A Delsarte–Yudin test of the harmonic frame {0, 1, 3} modulo 8 as a ground state of (1 − r²)⁴ on ℂP²

N = 8 pure states of a system with 3 levels act as classical particles. Unit vectors x and y have the distance r = √(1 − |⟨x,y⟩|²). The energy E sums (1 − r²)⁴ over all 28 pairs, and E₀ is its minimum. The candidate is the states with amplitudes ω^(ja)/√3, where ω = exp(2πi/8), a runs over 0, 1, 3, and j = 0, …, 7.

Bounds are rounded outwards (lower ones down, upper ones up). Unlike other decimals, differences from a bound (also as percentages) use its printed value.

Among the a, the differences 1, 2, …, 4 modulo 8 occur 1, 1, 1, 0 times. So |Σ ω^(ja)|² = 3, 1, 3, 1 for j = 1, …, 4, and dividing by 9 gives the squared overlaps.

With t = |⟨x,y⟩|², a pair has f(t) = t⁴. The zonal polynomials of ℂP² are P₁ = (3t − 1)/2, P₂ = (10t² − 8t + 1)/3, P₃ = (35t³ − 45t² + 15t − 1)/4, … Decimals are calculated from unrounded values, and then rounded.
t | partners n | f | P₁ | P₂ | P₃
1/9 | 3 | 1/6561 | −1/3 | 19/243 | 29/729
1/3 | 4 | 1/81 | 0 | −5/27 | 2/27
So E/N = ½ Σ n f = 109/4374. The candidate's structure factors S_k = 1 + Σ n P_k are S₁ = 0, S₂ = 40/81, S₃ = 344/243, so it's a 1-design. Any configuration's S_k are sums of squares, and for h = Σ c_k P_k,
2E/N = 8c₀ − h(1) + Σ n (f − h) + Σ_(k≥1) c_k S_k.
A bound needs h ≤ f and c₁, c₂, … ≥ 0.

Interpolating f at its own 1/9, 1/9, 1/3, 1/3 gives Newton coefficients 1/6561, 4/729, 2/9, 8/9, and h = 194/3645 + (848/3645) P₁ + (247/945) P₂ + (32/315) P₃. It proves E₀/N ≥ −0.1116, and misses the candidate by (c₂S₂ + c₃S₃)/2 ≈ 0.14.

With S₁ = 0 the 7 partners have the mean t = 5/21, so Jensen's inequality suggests a tangent there. At t = 5/21, f = 625/194481 and f′ = 500/9261, so the tangent is h = 1625/194481 + (1000/27783) P₁. The slack f − h = (1/147)(t − 5/21)²(25 + 70t + 147t²) is nonnegative on [0, 1). Hence E₀/N ≥ (8c₀ − h(1))/2 = (8 × 1625/194481 − 2875/64827)/2, and
0.0112 ≤ E₀/N ≤ 0.0250.

These bounds differ by 0.0138, which is 55% of the upper bound. Of the slack, 41.6% comes from t = 1/9 and 58.4% from t = 1/3. The candidate is not a ground state: numerical descent reaches a verified E/N ≤ 0.0127, which is below the candidate's E/N by 0.0122, or 88% of the gap. So 0.0112 ≤ E₀/N ≤ 0.0127.